Bottom of the lowest band, from local energies, in a hexagonal lattice with space group P6/mmm

A particle in the infinite continuum has H = −∇² + V, where

V = −0.2 C₁ − 0.3 C₂ − 0.2 C₃
C₁ = cos x + cos y + cos(x − y)
C₂ = cos z
C₃ = [cos x + cos y + cos(x − y)] cos z

The coordinates are the phases bᵢ·r of the cell's reciprocal basis, so ∇² = ∂x² + ∂x∂y + ∂y² + 1.5∂z², with energies in units of ħ²b₁²/2m. Reciprocal vectors G = (h, j, l) have integer entries, and |G|² = h² + hj + j² + 1.5l². Bound the least energy E₀, which is measured from V's mean.

Bounds are rounded outwards (lower ones down, upper ones up). Percentages come from the printed numbers.

Term by term, V ≥ v = −(0.2×3 + 0.3×1 + 0.2×3) = −1.5. To improve on E₀ ≥ −1.5, write H = (∇ + ∇S)†·(∇ + ∇S) + ε, with S real and periodic. Here ε = V + ∇²S − |∇S|² is the local energy of exp(−S). The first term is nonnegative and annihilates exp(−S), so min ε ≤ E₀ ≤ max ε (Barta).

Build S from C₁, C₂ and C₃. Each symmetrized wave C below has −∇²C = tC, so its coefficient in ∇Cᵢ·∇Cⱼ is that in CᵢCⱼ times (tᵢ + tⱼ − t)/2.

wave | t | size at most
C₁ | 1 | 3
C₂ | 1.5 | 1
C₃ | 2.5 | 3
C₄ = cos(2x − y) + cos(x − 2y) + cos(x + y) | 3 | 3
C₅ = cos 2x + cos 2y + cos(2x − 2y) | 4 | 3
C₆ = [cos(2x − y) + cos(x − 2y) + cos(x + y)] cos z | 4.5 | 3
C₇ = [cos 2x + cos 2y + cos(2x − 2y)] cos z | 5.5 | 3
C₈ = cos 2z | 6 | 1
C₉ = [cos x + cos y + cos(x − y)] cos 2z | 7 | 3
C₁₀ = [cos(2x − y) + cos(x − 2y) + cos(x + y)] cos 2z | 9 | 3
C₁₁ = [cos 2x + cos 2y + cos(2x − 2y)] cos 2z | 10 | 3

C₁² = 3/2 + C₁ + C₄ + (1/2) C₅, so |∇C₁|² = 3/2 + (1/2) C₁ − (1/2) C₄ − (1/2) C₅
C₁C₂ = C₃, so ∇C₁·∇C₂ = 0
C₁C₃ = (3/2) C₂ + C₃ + C₆ + (1/2) C₇, so ∇C₁·∇C₃ = (3/2) C₂ + (1/2) C₃ − (1/2) C₆ − (1/2) C₇
C₂² = 1/2 + (1/2) C₈, so |∇C₂|² = 3/4 − (3/4) C₈
C₂C₃ = (1/2) C₁ + (1/2) C₉, so ∇C₂·∇C₃ = (3/4) C₁ − (3/4) C₉
C₃² = 3/4 + (1/2) C₁ + (1/2) C₄ + (1/4) C₅ + (3/4) C₈ + (1/2) C₉ + (1/2) C₁₀ + (1/4) C₁₁, so |∇C₃|² = 15/8 + C₁ + (1/2) C₄ + (1/8) C₅ − (3/8) C₈ − (1/2) C₉ − C₁₀ − (5/8) C₁₁

For S = s₁C₁ + s₂C₂ + s₃C₃, ε has mean −1.5 s₁² − 0.75 s₂² − 1.875 s₃², and its terms include C₁ times −0.2 − s₁ − 0.5 s₁² − 1.5 s₂s₃ − s₃², C₂ times −0.3 − 1.5 s₂ − 3 s₁s₃ and C₃ times −0.2 − 2.5 s₃ − s₁s₃.

The coefficients −0.2, −0.2 and −0.08 would make ∇²S cancel V. Tuned for a term-by-term estimate, S = −0.18 C₁ − 0.23 C₂ − 0.086 C₃ gives
ε = −0.1021425 − 0.073266 C₁ − 0.00144 C₂ − 0.00048 C₃ + 0.012502 C₄ + 0.0152755 C₅ + 0.01548 C₆ + 0.01548 C₇ + 0.0424485 C₈ + 0.033368 C₉ + 0.007396 C₁₀ + 0.0046225 C₁₁.
The waves add up to at most 0.5775 in size, so E₀ ≥ −0.680.

Tuned for the true minimum, S = −0.22 C₁ − 0.23 C₂ − 0.052 C₃ gives
ε = −0.117345 − 0.024844 C₁ + 0.01068 C₂ − 0.08144 C₃ + 0.022848 C₄ + 0.023862 C₅ + 0.01144 C₆ + 0.01144 C₇ + 0.040689 C₈ + 0.019292 C₉ + 0.002704 C₁₀ + 0.00169 C₁₁.
Subdivision proves −0.280 ≤ ε ≤ 0.23 everywhere.

Since min ε is concave in S, it can be maximized numerically, and then proved by subdivision. The listed waves join S in order of their terms' sizes in the last ε above. The shortfall is measured from the upper end of −0.15308 ≤ E₀ ≤ −0.15307, which Ritz's method and a Schur complement give in 864 fully symmetric functions (the ground state is positive, so it has that symmetry).

waves in S | rounded coefficients of C₁, C₂, C₃ | E₀ ≥ | relative shortfall | time
C₁, C₂ and C₃ | −0.22, −0.23, −0.051 | −0.280 | 83% | 79 ms
+ C₄, C₅ | −0.26, −0.21, −0.058 | −0.227 | 48% | 0.5 s
+ C₆, C₈, C₉ | −0.24, −0.24, −0.074 | −0.184 | 20% | 1.1 s
+ C₇, C₁₀, C₁₁ | −0.25, −0.24, −0.072 | −0.181 | 18% | 0.5 s
+ 11 more from the previous row's ε | −0.25, −0.24, −0.081 | −0.1572 | 2.7% | 1.1 s

Add one wave to C₁, C₂ and C₃ and optimize again, for six of the eight others. C₄ with a rounded coefficient of 0.013 gives E₀ ≥ −0.243 (removing 29% of the shortfall), C₅ with 0.0089 gives −0.241 (31%), C₆ with 0.017 gives −0.256 (19%), C₇ with 0.012 gives −0.252 (22%), C₈ with 0.010 gives −0.239 (32%) and C₉ with 0.0080 gives −0.236 (35%).

Second-order perturbation theory gives −0.2²×(3/2)/1 − 0.3²×(1/2)/1.5 − 0.2²×(3/4)/2.5 ≈ −0.1020, which is provably too high, by about 33% of |E₀|.